Local energies of the spin-(½, 1) XXZ two-leg ladder with single-ion anisotropy

Each cell n ∈ ℤ has spins aₙ and bₙ of lengths ½ and 1 (ħ = 1), and

H = Σₙ [aˣₙaˣₙ₊₁ + aʸₙaʸₙ₊₁ + bˣₙbˣₙ₊₁ + bʸₙbʸₙ₊₁ + 0.25 (aᶻₙaᶻₙ₊₁ + bᶻₙbᶻₙ₊₁) + 2 (aˣₙbˣₙ + aʸₙbʸₙ) + 0.5 aᶻₙbᶻₙ − 0.25 (bᶻₙ)²].

Bound the ground-state energy per cell, e, by Barta's inequality with Jastrow functions.

Bounds are rounded outwards (lower ones down, upper ones and ⟨H⟩ up). Gaps come from the printed bounds.

Turning a₁, b₂, a₃, b₄, … by π about z leaves no positive off-diagonal element. The ground state is then nonnegative, so for any ψ > 0, e is an average of the local energy Hψ/ψ per cell over configurations, and at least its minimum. For spins of length s and z component m, put ψ = φ Π √binomial(2s, s + m). A step from m to m ± 1 then contributes s ∓ m in place of a square root. A pattern lists the sites in the order a₁, b₁, a₂, … and repeats. In patterns, +, 0 and − are m = 1, 0 and −1.

For φ = 1 the local energy is 0.3125 on ↑+, −1.9375 on ↑0, −2.1875 on ↑−, −1.4375 on ↑+↑0, −3.4375 on ↑+↑−, −3.3125 on ↑0↓+ and −5.3125 on ↑−↓+, and a search of all patterns finds nothing lower than −5.3125.

For φ = Πₙ u^((bᶻₙ)²), lowering aᶻₙ and raising aᶻₙ₊₁ multiplies φ by 1; lowering bᶻₙ and raising bᶻₙ₊₁, by u^(−2bᶻₙ + 2bᶻₙ₊₁ + 2); lowering aᶻₙ and raising bᶻₙ, by u^(2bᶻₙ + 1) (with the values before the move).

pattern | local energy | at u = 7/5
↑+ | 0.3125 | 0.3125
↑0 | 0.0625 − u − u² | −3.2975
↑− | −0.1875 − 2u⁻¹ | −1.6161
↑+↑0 | −0.9375 − 0.5u | −1.6375
↑0↓0 | −0.5625 − u − u² | −3.9225
↑−↓+ | −1.3125 − 2(u⁻² + u⁻¹) | −3.7615

Each piece of the local energy depends on at most three consecutive spins, so a configuration is a path through overlapping words, and the lowest is a cycle. The table shows a few, including the lowest from a search of them all, the pattern ↑0↓0, so e ≥ −3.9225.

For φ = Πₙ u^(2 aᶻₙbᶻₙ) v^((bᶻₙ)²) w^(2 bᶻₙaᶻₙ₊₁), lowering aᶻₙ and raising aᶻₙ₊₁ multiplies φ by u^(−2bᶻₙ + 2bᶻₙ₊₁) w^(−2bᶻₙ₋₁ + 2bᶻₙ); lowering bᶻₙ and raising bᶻₙ₊₁, by u^(−2aᶻₙ + 2aᶻₙ₊₁) v^(−2bᶻₙ + 2bᶻₙ₊₁ + 2) w^(−2aᶻₙ₊₁ + 2aᶻₙ₊₂); lowering aᶻₙ and raising bᶻₙ, by u^(−2bᶻₙ − 1) v^(2bᶻₙ + 1) w^(−2bᶻₙ₋₁ + 2aᶻₙ₊₁).

pattern | local energy | at u = 15/16, v = 6/5, w = 10/9
↑+ | 0.3125 | 0.3125
↑0 | 0.0625 − u⁻¹vw − v² | −2.7997
↑− | −0.1875 − 2uv⁻¹w³ | −2.3308
↑+↑0 | −0.9375 − 0.5u⁻¹vw⁻¹ | −1.5135
↑+↓− | −0.3125 − 0.5u⁻⁴w⁴ − 2u⁻²v⁻²w² | −3.2500
↑0↓0 | −0.5625 − 0.5(u⁻²v²w² + u²v²w⁻²) − u⁻¹vw⁻¹ | −3.2384
↑−↓+ | −0.8125 − 2(uv⁻¹w⁻³ + u²v⁻²w⁻²) − 0.5u⁴w⁻⁴ | −3.1937

With words of five spins, the search finds no cycle below the pattern ↑+↓−, so e ≥ −3.2500.

For φ = Πₙ u^(2 aᶻₙbᶻₙ) v^(2 aᶻₙaᶻₙ₊₁) w^(2 (aᶻₙbᶻₙ₊₁ + bᶻₙaᶻₙ₊₁)) t^(bᶻₙbᶻₙ₊₁), lowering aᶻₙ and raising aᶻₙ₊₁ multiplies φ by u^(−2bᶻₙ + 2bᶻₙ₊₁) v^(−2aᶻₙ₋₁ + 2aᶻₙ₊₂) w^(−2bᶻₙ₋₁ + 2bᶻₙ − 2bᶻₙ₊₁ + 2bᶻₙ₊₂); lowering bᶻₙ and raising bᶻₙ₊₁, by u^(−2aᶻₙ + 2aᶻₙ₊₁) w^(−2aᶻₙ₋₁ + 2aᶻₙ − 2aᶻₙ₊₁ + 2aᶻₙ₊₂) t^(−bᶻₙ₋₁ + bᶻₙ − bᶻₙ₊₁ + bᶻₙ₊₂ − 1); lowering aᶻₙ and raising bᶻₙ, by u^(−2bᶻₙ − 1) v^(−2aᶻₙ₋₁ − 2aᶻₙ₊₁) w^(2aᶻₙ₋₁ − 2bᶻₙ₋₁ + 2aᶻₙ₊₁ − 2bᶻₙ₊₁) t^(bᶻₙ₋₁ + bᶻₙ₊₁).

pattern | local energy | at u = 7/9, v = 8/9, w = 23/24, t = 14/17
↑+ | 0.3125 | 0.3125
↑0 | 0.0625 − u⁻¹v⁻²w² − t⁻¹ | −2.6462
↑− | −0.1875 − 2uv⁻²w⁶t⁻² | −2.4362
↑+↑0 | 0.0625 − 0.5u⁻¹v⁻²w⁻²t² − t | −1.3618
↑−↓+ | −0.8125 − 2(uv²w⁻⁶t² + u²w⁻⁴t³) − 0.5u⁴v²w⁻⁸ | −2.8929
↑+↑+↓−↓− | −0.25u⁻⁴v⁻² − u⁻²t⁻¹ | −2.8719
↑−↑−↓+↓+ | −0.5 − 2u − u²t⁻¹ − 0.25u⁴v⁻² | −2.9059
↑+↓0↓0↑0↑0↓−↑0↑0↓0↓0 | −0.2125 − 0.1(u⁻²t⁻¹ + v⁻² + u²t⁻¹) − 0.6u⁻²w² − 0.4(u⁻¹ + u⁻¹w²t⁻¹) − 0.2t⁻² | −2.9069

With words of eight spins, the search finds no cycle below the pattern ↑+↓0↓0↑0↑0↓−↑0↑0↓0↓0, so e ≥ −2.9069.

A matrix-product state of bond dimension 32 gives e ≤ −2.746. Each row below optimizes one factor for every product of z components of its type and of even degree. Distances count places in the order above. The factors printed above were simplified, so a row of the same type can do better. A gap is the distance to −2.746 as a fraction of that bound's depth below the infinite-temperature energy of −1/6.

products | factors | e ≥ | gap | some lowest patterns | ⟨H⟩ in ψ | time
one site | 1 | −3.827 | 42% | ↑0↓0, ↑−↓+ | −2.270 | 0.01 s
pairs, distance ≤ 1 | 3 | −3.216 | 18% | ↑+↓−, ↑0↓0, ↑−↓+ | −2.374 | 0.02 s
pairs, distance ≤ 2 | 5 | −2.937 | 7.4% | ↑−↓+, ↑0↑−↓0↓+, ↑−↑−↓+↓+ | −2.627 | 0.04 s
pairs, distance ≤ 3 | 7 | −2.902 | 6.0% | ↑−↓+, ↑+↑+↓−↓−, ↑−↑−↓+↓+ | −2.654 | 0.09 s
pairs, distance ≤ 4 | 9 | −2.894 | 5.7% | ↑−↓+, ↑+↑+↓−↓−, ↑−↑−↓+↓+ | −2.666 | 0.5 s
degree ≤ 4, distance ≤ 2 | 9 | −2.933 | 7.2% | ↑+↓−, ↑0↓0, ↑−↓+ | −2.628 | 0.04 s
degree ≤ 4, distance ≤ 3 | 19 | −2.853 | 4.1% | ↑0↓0, ↑−↓+, ↑0↓+↓0↑− | −2.657 | 0.2 s

So local energies and that state give −2.853 ≤ e ≤ −2.746. The lower bound comes from the optimized factors of the row “degree ≤ 4, distance ≤ 3”, by a separate certificate that is not printed. For comparison, locally translation-invariant density matrices on seven spins give e ≥ −2.814 (0.9 s), a gap of 0.068, which is 1.6 times narrower than the 0.107 of local energies. Altogether, with those density matrices, −2.814 ≤ e ≤ −2.746.